Bounds from closed walks for the Hubbard model on the square bilayer at n = 1

Spin-½ electrons move on an infinite two-dimensional lattice with sites A and B in each cell. Each cell's bonds, with the far end's cell offset in brackets, are of two types:
  α: A–A(1,0), B–B(1,0), A–A(0,1), B–B(0,1), with t = 1
  β (between the layers): A–B, with t = 0.7
Each site has five bonds.

  H = −Σ_bonds t T_ij + Σ_sites U d_i,

with T_ij = Σ_σ (c†_iσ c_jσ + h.c.), n_i = n_i↑ + n_i↓ and d_i = n_i↑ n_i↓. Here U = 2. There is n = 1 electron per site, and e is the ground-state energy per site. What do closed walks prove about e and ⟨d⟩?

Bounds are rounded outwards (lower ones down, upper ones up). Gaps come from the printed bounds, as does the percentage after “at least”, which is rounded down.

The Langer–Mattis bound. The lattice is bipartite, so averaging over particle–hole conjugation makes every ⟨n_iσ⟩ = ½. Then b_iσ = (2n_i,−σ − 1)c_iσ has {b, b†} = 1 and ⟨{c, b†}⟩ = 0, so c and b obey Pauli's principle as two orbitals would. Since d = (c†b + b†c)/4 + n_σ/2, H is quadratic in them apart from U/4 per site, and a level ε of the hopping matrix gives the block [[ε, 0.25], [0.25, 0]] for each spin. Filling the negative levels gives
  e ≥ 0.5 − avg √(ε² + 0.25),
where avg is the mean over that matrix's spectrum. The Fermi sea in a staggered magnetic field ±Δ has ⟨d_i⟩ = ¼ − m_i², m_i being its staggered shift of ⟨n_i↑⟩. With |U|m² ≥ 2Δm − Δ²/|U|,
  e ≤ 0.5 + Δ²/2 − avg √(ε² + Δ²).

At wave vector k the levels solve ε² + (4 cos k₁ + 4 cos k₂)ε + 3.51 + 2 cos 2k₁ + 4 cos(k₁ + k₂) + 4 cos(k₁ − k₂) + 2 cos 2k₂ = 0. Let w count the walks of j steps to each site, weighted by the product of their t. Then Σw², averaged over the start, is M_2j = avg ε^2j.
  From A (and likewise B), by j:
    1: 1 on A(−1,0), A(0,−1), A(0,1), A(1,0); 0.7 on B. Σw² = 4.49.
    2: 4.49 on A; 2 on A(−1,−1), A(−1,1), A(1,−1), A(1,1); 1.4 on B(−1,0), B(0,−1), B(0,1), B(1,0); 1 on A(−2,0), A(0,−2), A(0,2), A(2,0). Σw² = 48.0001.
    3: 10.47 on 4 sites; 8.743 on B; 4.2 on 4 sites; 3 on 8 sites; 2.1 on 4 sites; 1 on 4 sites. Σw² ≈ 679.12.
    4: 48.0001 on A; 29.88 on 4 sites; 26.572 on 4 sites; 18.94 on 4 sites; 8.4 on 8 sites; 6 on 4 sites; 4 on 8 sites; 2.8 on 4 sites; 1 on 4 sites. Σw² ≈ 11006.
Carried on to j = 6, this gives M_2 = 4.49, M_4 = 48.0001, M_6 ≈ 679.12, M_8 ≈ 11006, M_10 ≈ 192620 and M_12 ≈ 3534400. Numbers marked ≈ are rounded from exact fractions, which the later steps use.

In x = ε², the square root has negative even derivatives and positive odd ones. So Gauss's quadrature overestimates its mean, and Radau's, with an extra node at x = 0, underestimates it.
  One Gauss node, at M_2: e ≥ 0.5 − √(4.49 + 0.25) ≥ −1.6772.
  One Radau node, at M_4/M_2 ≈ 10.690 with weight M_2²/M_4 ≈ 0.42000, and Δ = 0.7: 0.5 + 0.245 − (0.58) × 0.7 − (0.42000)√(10.690 + 0.49) gives e ≤ −1.0653.
More nodes are zeros of the orthogonal polynomials P_(j+1) = εP_j − a_j P_(j−1), with a_j = 4.49, 2784/449, ≈5.9620, ≈5.9173, ≈5.4456, ≈5.2525. An equation with ≈ has rounded coefficients, and the nodes solve the exact one. Each sum is of weight × square root, and its bound is certified from unrounded values.
  Gauss, to M_6: x² − 16.652x + 26.769 ≈ 0 at 1.80267 and 14.84974; 0.79403 × 1.43271 + 0.20597 × 3.88584 ≈ 1.93798, so e ≥ −1.4380.
  Radau, to M_8, Δ = 0.53: x² − 22.57x + 90.028 ≈ 0 at 5.17584 and 17.39389; 0.40754 × 0.53000 + 0.47595 × 2.33597 + 0.11651 × 4.20414 ≈ 1.81763, so e ≤ −1.1771.
  Gauss, to M_10: x³ − 28.015x² + 180.71x − 145.77 ≈ 0 at 0.93870, 8.24750 and 18.82909; 0.62497 × 1.09028 + 0.29846 × 2.91505 + 0.07657 × 4.36796 ≈ 1.88587, so e ≥ −1.3859.
  Radau, to M_12, Δ = 0.46: x³ − 33.268x² + 299.26x − 618.64 ≈ 0 at 2.94749, 10.69448 and 19.62577; 0.31151 × 0.46000 + 0.43626 × 1.77738 + 0.19550 × 3.30244 + 0.05673 × 4.45392 ≈ 1.81699, so e ≤ −1.2111.
Walks of 16 steps give −1.3702 ≤ e ≤ −1.2255, and of 24 steps give −1.3609 ≤ e ≤ −1.2365, and of 32 steps give −1.3588 ≤ e ≤ −1.2400, in <0.1 s. By Radau's rule the lower formula is at most −1.3571.

Anderson's bound instead spreads one cell of H − μN over equivalent terms of an operator h on the sites A01 A10 A11 B11 A12 A21, numbered from 1, and takes its lowest level over all particle numbers. Sites are named by position, so B10 is site B of cell (1,0). The best weights, at μ = 1, round to
  h = −4(T_13 + T_23 + T_35 + T_36)/4 − 0.7 T_34 + 4 d_3 − 2 n_3.
With 0, 1, 2, … electrons the lowest levels are about 0.00, −3.34, −5.354, −5.354, −5.354, −5.354, −5.354, −5.354, −5.354, −5.354, −5.354, −3.34, 0.00. The proved minimum gives e ≥ [−5.3544 + 1 × 2]/2 = −1.6772.
Below, U varies, and the best bounds' gap is relative to |upper bound|.
U | Langer–Mattis | cluster | upper bound | gap
0.5 | −1.6295 | −1.9977 | −1.5955 | 2.1%
1 | −1.5275 | −1.8837 | −1.4743 | 3.6%
2 | −1.3588 | −1.6772 | −1.2400 | 9.6%
4 | −1.1098 | −1.3431 | −0.8741 | 27%
8 | −0.7984 | −0.9113 | −0.5164 | 55%
The cluster is better in no row. At large U the two formulas tend to −8.98/|U| and −4.49/|U|.

At U = 2, a Hartree–Fock state in a doubled cell (local spins up to 0.14, hardly any net spin) improves the upper bound to −1.2423, so at least 1% of the gap between the two 32-step bounds lies on the upper side. Thus −1.3588 ≤ e ≤ −1.2423. The lower bound comes from walks of 32 steps, by a separate certificate that is not shown. Since e is concave in U with slope ⟨d⟩, the chord to U = 8 gives ⟨d⟩ ≥ (−0.7984 + 1.2423)/6 ≥ 0.073, and that to U = 0 gives ⟨d⟩ ≤ (−1.2423 + 1.7464)/2 ≤ 0.253, no better than the obvious ¼. The bound −1.7464 at U = 0 is from the same Gauss rule. Uncertified, the 32-step lower bound's slope is 0.150, and the best trial state has 0.231.